Particular solutions in a convex pentagon

The vertices are A(8, 0), B(10, 2), C(8, 4), D(5, 4) and E(0, 1), anticlockwise. Enclose the lowest eigenvalues of the continuum −∇² with hard walls.

Bounds are rounded outwards (lower ones down, upper ones up), and the relative error ε is rounded up.

In polar coordinates about a corner, with θ = 0 on the next side and continuous across the polygon, write [ν] = J_ν(0.996r) sin νθ. If ν is a multiple of 180°/angle, this vanishes on both adjacent sides. The sum u of the terms below solves −∇²u = 0.996²u exactly, and is fitted to be small on the walls. Every fit starts from an accurate finite-element estimate of the level.

corner | angle | terms | r, θ at (6.5, 2) | value there
A | 127.87° | 1.46[1.408] − 1.48[2.815] − 1.39[4.223] − 3.41[5.630] | 2.500, 81.9° | 0.98407
B | 90° | −1.46[2] + 0.64[4] | 3.500, 45.0° | −0.67211
C | 135° | 0.98[4/3] + 0.07[8/3] − 1.35[4] − 0.43[16/3] | 2.500, 53.1° | 0.56275
D | 149.04° | 1.81[1.208] − 0.28[2.416] + 0.4[3.623] + 1.42[4.831] | 2.500, 95.9° | 0.95982
E | 38.09° | −2.36[4.726] | 6.576, 15.9° | −0.83313

side | u at its midpoint, corner by corner | proved bound on its size along the side
AB | 0.0169 − 0.1771 + 0.1592 = −0.0010 | 0.0044
BC | −0.3521 − 0.0411 + 0.3904 = −0.0028 | 0.014
CD | 0.4527 − 0.1085 − 0.3434 = 0.0008 | 0.014
DE | 0.3475 + 0.3416 − 0.6931 = −0.0040 | 0.0081
EA | 0.1706 − 0.2943 + 0.1234 = −0.0003 | 0.013

On the disc of radius 1.75 about (6.5, 2), the angular mean of u is 1.001 J₀(0.996r), whose square integrates to 1.001²π×1.75²(J₀² + J₁²), with J₀ = 0.373 and J₁ = 0.580 at the rim. So ‖u‖ ≥ 2.14. Then ε = (wall maximum)√area/‖u‖ ≤ 0.014√24.5/2.14 ≤ 0.033, and Moler–Payne puts a level between 0.996²/(1 ± ε), in [0.960, 1.026]. It is λ₁, since finite elements prove λ₂ ≥ 1.77. Longer sums, with the wavenumber refitted, give:

terms | relative error ε | lower | upper | time
16 | 0.033 | 0.959 | 1.026 | 0.1 s
24 | 0.00054 | 0.9925 | 0.9937 | 0.1 s
32 | 3.3×10⁻⁵ | 0.993047 | 0.993114 | 0.2 s
40 | 2.6×10⁻⁶ | 0.9930780 | 0.9930833 | 0.2 s
48 | 1.7×10⁻⁷ | 0.99308051 | 0.99308086 | 0.2 s

With one corner left out and all 32 terms placed at the others, ε is 0.033 without D (ν = 1.208), 0.026 without C (ν = 4/3), 0.020 without A (ν = 1.408), 0.00010 without B (ν = 2) and 4.5×10⁻⁵ without E (ν = 4.726).

Higher levels are enclosed in the same way, and numbered by finite-element bounds on their neighbours.

level | the one before ≤ | the next ≥ | ε, 48 terms | enclosure
2 | 0.994 | 2.77 | 6.4×10⁻⁷ | 1.7886520 to 1.7886544
3 | 1.79 | 3.16 | 1.7×10⁻⁶ | 2.8059384 to 2.8059480
4 | 2.81 | 3.93 | 4.5×10⁻⁶ | 3.196891 to 3.196921